A quantum dot of 17 unit cubes in three layers

Layer 1:
· · A · ·
· B C · ·
D E F · ·
G · H · ·
I · · · ·

Layer 2:
· · J K L
· M N O ·
· · · · ·
· · · · ·
· · · · ·

Layer 3:
· P Q · ·
· · · · ·
· · · · ·
· · · · ·
· · · · ·

Layers are stacked along z, with x to the right and y up the page. Bound the lowest eigenvalue λ of the continuum −∇² in the union of A to Q, with ψ = 0 on its surface. How is the kinetic energy shared between the directions?

Bounds, including the ranges in percent, are rounded outwards (lower ones down, upper ones up). Gaps and those ranges come from the printed bounds.

Enlarging the dot lowers λ, so the enclosing 5×5×3 box gives λ ≥ π²(1/25 + 1/25 + 1/9) ≥ 1.886. The ball of the same volume 17, with a radius just under 1.5951, lies lower too (Faber–Krahn), so λ ≥ π²/1.5951² ≥ 3.879. Along a wall-to-wall chord of length ℓ, the kinetic energy is at least π²/ℓ² per unit probability. Summed over the axis-parallel chords through a point, 1/ℓ² is 1/9 + 1/9 + 1/4 = 17/36 in J; 1/16 + 1/4 + 1/4 = 9/16 in C; 1/9 + 1/4 + 1/4 = 11/18 in N; 1/4 + 1/4 + 1/4 = 3/4 in B; 1/16 + 1/9 + 1 = 169/144 in A and F; 1/9 + 1/9 + 1 = 11/9 in D; and no less in E, G, H, I, K, L, M, O, P and Q. So λ ≥ 17π²/36 ≥ 4.660.

A plane section, which costs at least its own lowest level (certified separately), can replace two of the chords. Each cube then pays for its section and for the chord normal to it.

normal | sections and their lower bounds | a cheapest cube | λ ≥
x | ACFHJNQ 4.48; BEM 9.58; DGI 10.96; KO 12.33; L, P 19.73 | F: 4.48 + π²/9 | 5.57
y | BCMNO 4.69; AJKLPQ 7.62; DEF 10.96; G, H, I 19.73 | C: 4.69 + π²/16 | 5.30
z | ABCDEFGHI 4.28; JKLMNO 4.49; PQ 12.33 | A: 4.28 + π²/9 | 5.37

The inscribed 1×2×2 box ACJN gives λ ≤ 3π²/2 ≤ 14.81. A better trial state mixes the normalized ground states of four boxes, each extended by zero: u₁ on ACJN (1×2×2, level 14.81), u₂ on BCEF (2×2×1, level 14.81), u₃ on BCMN (2×1×2, level 14.81) and u₄ on JKNO (2×2×1, level 14.81). Where they overlap, (∫uᵢuⱼ, ∫∇uᵢ·∇uⱼ) is (0.114, 0.283) for u₁u₂ and u₃u₄; (0.360, 2.67) for u₁u₃, u₁u₄ and u₂u₃. These are rounded to the safe side, and ψ = 10u₁ + 7u₂ + 10u₃ + 7u₄ has ∫ψ² ≥ 502.72 and ∫|∇ψ|² ≤ 5774.22, so λ ≤ 11.49.

Hersch's method gives each shared face its own number p, and adds p∫ψ² over that face to the energy on one side and −p∫ψ² on the other, which changes nothing in total. Each cube then separates into intervals with these Robin coefficients at their ends (∞ at walls), and λ is at least the lowest cube's level. The table gives each interval's two coefficients and its ground state, with rounded constants and coordinates measured within the cube, and adds up the exact levels, each rounded down.

cube | x ends: ground state | y | z | level ≥
A | (∞, ∞): sin(πx) | (−1.3, ∞): sinh(0.978(1−y)) | (∞, −1): z | 9.86 − 0.96 = 8.90
B | (∞, −0.9): sin(0.542x) | (1.6, ∞): sin(2.20(1−y)) | (∞, 0.8): sin(1.96z) | 0.29 + 4.83 + 3.83 = 8.95
C | (0.9, ∞): sin(1.99(1−x)) | (2, 1.3): cos(1.59y − 0.90) | (∞, −0.1): sin(1.50z) | 3.97 + 2.51 + 2.26 = 8.74
D | (∞, −2.7): sinh(2.67x) | (3.3, ∞): sin(2.49(1−y)) | (∞, ∞): sin(πz) | −7.16 + 6.22 + 9.86 = 8.92
E | (2.7, −0.2): sin(1.02x + 0.36) | (∞, −1.6): sinh(1.43y) | (∞, ∞): sin(πz) | 1.03 − 2.04 + 9.86 = 8.85
F | (0.2, ∞): sin(1.69(1−x)) | (3.3, −2): sinh(1.98y + 0.69) | (∞, ∞): sin(πz) | 2.85 − 3.93 + 9.86 = 8.78
G | (∞, ∞): sin(πx) | (3.3, −3.3): exp(3.3y) | (∞, ∞): sin(πz) | 9.86 − 10.89 + 9.86 = 8.83
H | (∞, ∞): sin(πx) | (∞, −3.3): sinh(3.29y) | (∞, ∞): sin(πz) | 9.86 − 10.83 + 9.86 = 8.89
I | (∞, ∞): sin(πx) | (∞, −3.3): sinh(3.29y) | (∞, ∞): sin(πz) | 9.86 − 10.83 + 9.86 = 8.89
J | (∞, 1.9): sin(2.27x) | (−0.6, ∞): sin(1.05(1−y)) | (1, 2.7): sin(1.60(1−z) + 0.53) | 5.14 + 1.10 + 2.54 = 8.78
K | (−1.9, 3.3): sinh(1.88(1−x) + 0.65) | (0.1, ∞): sin(1.63(1−y)) | (∞, ∞): sin(πz) | −3.52 + 2.66 + 9.86 = 9.00
L | (−3.3, ∞): sinh(3.29(1−x)) | (∞, ∞): sin(πy) | (∞, ∞): sin(πz) | −10.83 + 9.86 + 9.86 = 8.89
M | (∞, −1.5): sinh(1.29x) | (∞, ∞): sin(πy) | (−0.8, ∞): sin(0.759(1−z)) | −1.66 + 9.86 + 0.57 = 8.77
N | (1.5, 1.9): cos(1.61x − 0.75) | (∞, 0.6): sin(1.88y) | (0.1, ∞): sin(1.63(1−z)) | 2.60 + 3.53 + 2.66 = 8.79
O | (−1.9, ∞): sinh(1.80(1−x)) | (∞, −0.1): sin(1.50y) | (∞, ∞): sin(πz) | −3.24 + 2.26 + 9.86 = 8.88
P | (∞, −3.3): sinh(3.29x) | (∞, ∞): sin(πy) | (∞, ∞): sin(πz) | −10.83 + 9.86 + 9.86 = 8.89
Q | (3.3, ∞): sin(2.49(1−x)) | (∞, ∞): sin(πy) | (−2.7, ∞): sinh(2.67(1−z)) | 6.22 + 9.86 − 7.16 = 8.92

Hence λ ≥ 8.74, set by C, which beats the planes' 5.57. Subdividing tightens this. Each row below uses the optimal p on its grid for the lower bound, and Rayleigh–Ritz with piecewise triquadratic functions for the upper one. Graded parts grow as 1:3:5 from both ends.

parts per side | numbers p | functions | lower | upper | gap/upper | time
1 | 20 | 41 | 8.83 | 10.47 | 16% | 10 ms
2 equal | 284 | 651 | 9.30 | 10.26 | 9.4% | 50 ms
4 equal | 2768 | 6839 | 9.71 | 10.17 | 4.5% | 0.6 s
4 graded | 2768 | 6839 | 9.81 | 10.14 | 3.3% | 0.7 s
6 graded | 9900 | 25091 | 9.95 | 10.12 | 1.7% | 3.7 s

Let T be the ground state's kinetic energy along one axis. Multiplying that term by t is the same as dividing lengths along the axis by √t, and the new level is at most 10.12 + (t − 1)T.

axis | t | lower | upper | hence
x | 0.64 | 8.47 | 8.73 | T ≤ 4.59
x | 1.44 | 11.07 | 11.44 | T ≥ 2.15
y | 0.64 | 8.54 | 8.81 | T ≤ 4.39
y | 1.44 | 11.05 | 11.41 | T ≥ 2.11
z | 0.64 | 8.40 | 8.69 | T ≤ 4.78
z | 1.44 | 11.20 | 11.55 | T ≥ 2.45

With 9.95 ≤ λ ≤ 10.12, T is 21% to 47% of λ along x (the best trial state has 33.2%), 20% to 45% of λ along y (the best trial state has 31.8%) and 24% to 49% of λ along z (the best trial state has 35.0%).